Barta's bound for the XY model on an 8-site fragment of the body-centred cubic lattice

For 8 spins 1/2, H = Σ (SᵢˣSⱼˣ + SᵢʸSⱼʸ) over 10 bonds: 1–4, 1–5, 1–6, 1–7, 2–6, 3–7, 4–8, 5–8, 6–8, 7–8. Bound the lowest energy E with total Sᶻ = 0, and the step from E to the lowest energy with Sᶻ = 1.

Bounds are rounded outwards (lower ones down, upper ones up) unless marked “about”, and the stars' minima are rounded down. Errors and the step's range come from the printed bounds.

Rotating the sublattice {1,2,3,8} by π about z (Marshall) makes every exchange element −1/2, so E ≥ min Hψ/ψ for any ψ > 0 on the 70 configurations with 4 spins down. If a counts antiparallel bonds, ψ = 1 has Hψ/ψ = −0.5a. As a is at most 10 and averages 10×2×4×4/(8×7) = 40/7, −5 ≤ E ≤ −2.857.

Take ψ = tᵃ with t = 1.11. Exchanging an antiparallel bond's spins adds −½t^(the change in a) to the diagonal energy. The worst configuration at each a:
a | configurations | down spins of the worst | Hψ/ψ
10 | 2 | {4,5,6,7} | −½(2t⁻² + 4t⁻⁴ + 4t⁻⁵) ≥ −3.316
8 | 4 | {3,4,5,6} | −½(t² + 5t⁻² + 2t⁻³) ≥ −3.377
7 | 8 | {2,4,6,7} | −½(2t⁻¹ + 3t⁻² + 2t⁻³) ≥ −2.850
6 | 22 | {1,3,4,6} | −½(2t² + 2t + 2) ≥ −3.343
5 | 24 | {1,2,4,5} | −½(t³ + 2t² + t + 1) ≥ −2.971
4 | 10 | {1,2,4,6} | −½(2t³ + 2t²) ≥ −2.600
So E ≥ −3.377. Raising t worsens the row a = 6, and lowering it a = 8. Numerically, those values of a hold 40% and 14% of the true state's weight.

For comparison, a star of d bonds with Sᶻ = m has its lowest level at −Δ/4 − ½√((d+1)²/4 + (Δ² − 1)m²) if |m| ≤ (d − 1)/2, where Δ = 0 is the zz coupling. Its polarized states, at Δd/4, lie higher. H is the sum of the stars of 2 and 3 bonds around {4,5,6,7}, with the minima −½√(1.5² − 1×0.5²) and −4/4, so E ≥ −2×0.708 − 2×1 = −3.416.

The eigenvector certifies −3.04096 ≤ E ≤ −3.04095. Barta's and Rayleigh's bounds, each optimized, with parameters counted after symmetry and errors relative to that upper end:
  tᵃ (1 parameter): −3.357 (10%) and −2.986 (1.8%)
  a factor per bond (3 parameters): −3.109 (2.2%) and −3.0392 (0.058%)
  + pairs at distance 2 (7 parameters): −3.071 (0.99%) and −3.04038 (0.019%)
  + all pairs (7 parameters): −3.071 (0.99%) and −3.04038 (0.019%)
Rayleigh's best t is about 1.151, and at its unrounded value Barta's bound is about −3.5.

With 3 spins down, such functions give [−2.917, −2.87059]. So by them alone the step lies between −2.917 + 3.04038 = 0.12338 and −2.87059 + 3.071 = 0.20041. That sector's eigenvector certifies [−2.87128, −2.87127], and the two eigenvectors narrow the difference to [0.16967, 0.16969].